Three bosons on a ring with two barriers

Three bosons (ħ = m = 1) move in the continuum on a ring of circumference 8, with −4 ≤ x ≤ 4, in the potential v(x) = 0.5χ[−1.25, −0.75] + 0.5χ[0.5, 1.5], where χ is 1 on its interval and 0 elsewhere. They have the softened dipolar repulsion w(r) = 2/(r² + 1)^(3/2) along the chord r = (8/π)|sin(πΔx/8)|. E is the lowest level without flux. What does a flux Φ of half a quantum do?

Bounds, including those on w and one-particle levels, are rounded outwards (lower ones down, upper ones up). Tabulated gaps come from the printed numbers.

The lowest one-particle levels are:
Φ | orbital | free wavenumber | energy to first order in v | certified at least
0 | 1 | 0 | 0 + 0.094 | 0.064
0 | 2, 3 | ±(1/4)π | 0.308 + 0.094 ± 0.026 | 0.371, 0.432
0 | 4, 5 | ±(1/2)π | 1.234 + 0.094 ± 0.068 | 1.258, 1.400
½ | 1, 2 | ±(1/8)π | 0.077 + 0.094 ± 0.068 | 0.096, 0.218
Dropping w gives E ≥ 3 × 0.064 = 0.192, and w ≥ w(8/π) ≥ 0.097 for each of three pairs raises that to 0.483.

A preliminary trial state gives E ≤ 1.34. Bazley's inequality w ≥ P[P(w + c)⁻¹P]⁻¹P − c holds for any projection P and shift c > 0. If P keeps the orbital products with energy under the cutoff 1.34 + 3c, all others stay at or above 1.34, and a finite matrix gives the bound. Projected singly, the pairs in the orbitals (1,1,1), even or odd under exchange, would trade means for harmonic means:
pair | number | ⟨w⟩ | 1/⟨1/(w + 0.2)⟩ − 0.2
(1,1) even | 3 | 0.608 | 0.317
First order is about 0.192 + 3 × 0.608 ≈ 2.016. The cutoff 1.94 keeps 16 states and gives 1.265. The best trial state's main configurations in the first eight orbitals have these uncertified weights.
orbitals | energy | in that matrix's lowest state | in the best trial state
(1,1,1) | 3 × 0.064 = 0.192 | 0.6642 | 0.6077
(1,1,3) | 2 × 0.064 + 0.432 = 0.560 | 0.1603 | 0.1624
(1,2,2) | 0.064 + 2 × 0.371 = 0.806 | 0.1004 | 0.0992
(1,3,3) | 0.064 + 2 × 0.432 = 0.928 | 0.0433 | 0.0447
(1,1,2) | 2 × 0.064 + 0.371 = 0.499 | 0.0172 | 0.0175
(2,3,4) | 0.371 + 0.432 + 1.258 = 2.061 | left out | 0.0159
(3,3,3) | 3 × 0.432 = 1.296 | 0.0073 | 0.0082
all others | – | 0.0073 | 0.0444

Rayleigh–Ritz gives upper bounds, and gaps are relative to w's effect, 1.14.
c | cutoff | states | lower | upper | gap | time
0.2 | 1.94 | 16 | 1.26 | 1.46 | 18% | 20 ms
1 | 4.34 | 50 | 1.3304 | 1.3375 | 0.62% | 30 ms
3 | 10.34 | 162 | 1.33500 | 1.33514 | 0.012% | 40 ms
7 | 22.34 | 500 | 1.335088 | 1.335106 | 0.0016% | 0.11 s
So 1.335088 ≤ E ≤ 1.335106. Even without w, the enclosures of the orbital energies would leave a gap of 6.7×10⁻⁶. The trial state has ⟨Σw⟩ ≈ 0.858 and largest natural occupations 2.432, 0.272, 0.233, 0.035.

The same method encloses the other state.
state | bound without w | main orbitals and weight | lower | upper | minus E
lowest level at Φ = ½ | 0.288 | (1,1,2), 38% | 1.524670 | 1.524686 | [0.189564, 0.189598]
The flux raises the ground state by between 0.189564 and 0.189598.

Other repulsions give:
w | ground state at Φ = 0 | at Φ = ½ | shift
0.2/(r² + 1)^(3/2) | [0.36030, 0.36032] | [0.49751, 0.49752] | [0.13719, 0.13722]
0.5/(r² + 1)^(3/2) | [0.56994, 0.56997] | [0.74913, 0.74915] | [0.17916, 0.17921]
1/(r² + 1)^(3/2) | [0.86052, 0.86055] | [1.05917, 1.05920] | [0.19862, 0.19868]
3/(r² + 1)^(3/2) | [1.73387, 1.73389] | [1.91256, 1.91258] | [0.17867, 0.17871]